An electron around a charged core in a spherical shell with Robin walls: local-energy bounds

In effective atomic units, H = −½∇² − 27/r⁴ − 2/r acts in the 3D continuum region 3 < r < 6, with ∂ψ/∂r = ½ψ at r = 3 and ∂ψ/∂r = −0.25ψ at r = 6. The core's polarizability is 54. Bound E, the lowest level with ℓ = 0, from both sides. Levels are counted within that sector.

Bounds, including intermediate ones, are rounded outwards (lower ones down, upper ones up). Gaps and shortfalls come from the printed numbers.

Since −27/r⁴ − 2/r ≥ −1, and the lowest level without it is at least 0.09204, E ≥ −0.9080.

Put r = 3 + 3x and write the radial function as f(x)/r. On 0 < x < 1,
  Hf = [−(1 + 4x + 6x² + 4x³ + x⁴)f″ − (18 + 36x + 36x² + 12x³)f]/(18 + 72x + 108x² + 72x³ + 18x⁴).
The boundary conditions are f′(0) = (5/2)f(0) and f′(1) = −(1/4)f(1). If f > 0 inside, E lies between the extremes of the local energy e = Hf/f (Barta).

Degree 2 allows:
  f = 2 + 5x − 3x²,
  f′ = 5 − 6x,
  f″ = −6,
  e = (−5 − 23x − 27x² − 12x³ + 9x⁴ + 6x⁵)/(6 + 39x + 87x² + 78x³ + 12x⁴ − 21x⁵ − 9x⁶).
Expand both polynomials in x^j(1 − x)^(6 − j):
j | numerator | denominator | ratio
0 | −5 | 6 | −0.833
1 | −53 | 75 | −0.707
2 | −217 | 372 | −0.583
3 | −450 | 936 | −0.481
4 | −494 | 1248 | −0.396
5 | −265 | 816 | −0.325
6 | −52 | 192 | −0.271
The denominators are positive, so f has no other zero and e is a weighted mean of the ratios. Rows 0 and 6, rounded outwards, prove −0.834 ≤ E ≤ −0.270.

Degree 4 does better:
  f = 14 + 35x − 72x² + 51x³ − 12x⁴,
  f′ = 35 − 144x + 153x² − 48x³,
  f″ = −144 + 306x − 144x²,
  e = (−18 − 144x − 114x² − 73x³ + 56x⁴ − 45x⁵ − 6x⁶ + 24x⁷)/(42 + 273x + 456x² + 87x³ − 258x⁴ + 15x⁵ + 180x⁶ + 9x⁷ − 36x⁸).
Expand both polynomials in x^j(1 − x)^(8 − j):
j | numerator | denominator | ratio
0 | −18 | 42 | −0.4286
1 | −288 | 609 | −0.4729
2 | −1626 | 3543 | −0.4589
3 | −4789 | 10908 | −0.4390
4 | −8319 | 19512 | −0.4264
5 | −8879 | 20880 | −0.4252
6 | −5773 | 13296 | −0.4342
7 | −2100 | 4800 | −0.4375
8 | −320 | 768 | −0.4167
Rows 1 and 8, rounded outwards, prove −0.4730 ≤ E ≤ −0.4166. Subdivision sharpens that to −0.4549 ≤ E ≤ −0.4166, with e least near x = 0.12.

The next level in the sector is Δ ≈ 0.651 higher. Polynomials fitted to flatten e about a numerical solution's energy, checked exactly, give:
degree | lower | upper | gap/Δ | seconds
4 | −0.449 | −0.421 | 0.043 | 0.008
6 | −0.4403 | −0.4324 | 0.012 | 0.01
8 | −0.43667 | −0.43617 | 7.7e-4 | 0.01
10 | −0.436432 | −0.436411 | 3.2e-5 | 0.02
13 | −0.436421597 | −0.436421572 | 3.8e-8 | 0.03

At E ≈ −0.4364 the eigenfunction's series begins 1 + 2.5x − 5.07x² + 1.77x³ + 5.79x⁴, and f/14 begins 1 + 2.5x − 5.14x² + 3.64x³ − 0.857x⁴. The printed f of degree 4 has ⟨r⟩ ≈ 4.479, against 4.458 for the eigenfunction (both uncertified). Its bounds are 0.059 Δ apart, while its mean energy is only 1.7e-4 Δ above E (from unrounded values). The comparison bound falls short of the best upper bound by 0.72 Δ (potential's minimum).

The sector's lowest level of H + gr² is concave in g, with slope ⟨r²⟩. Local-energy bounds put it above −0.4343690 at g = 0.0001, above −0.4384759 at g = −0.0001 and below −0.4364215 at g = 0. The two chords give 20.525 ≤ ⟨r²⟩ ≤ 20.544.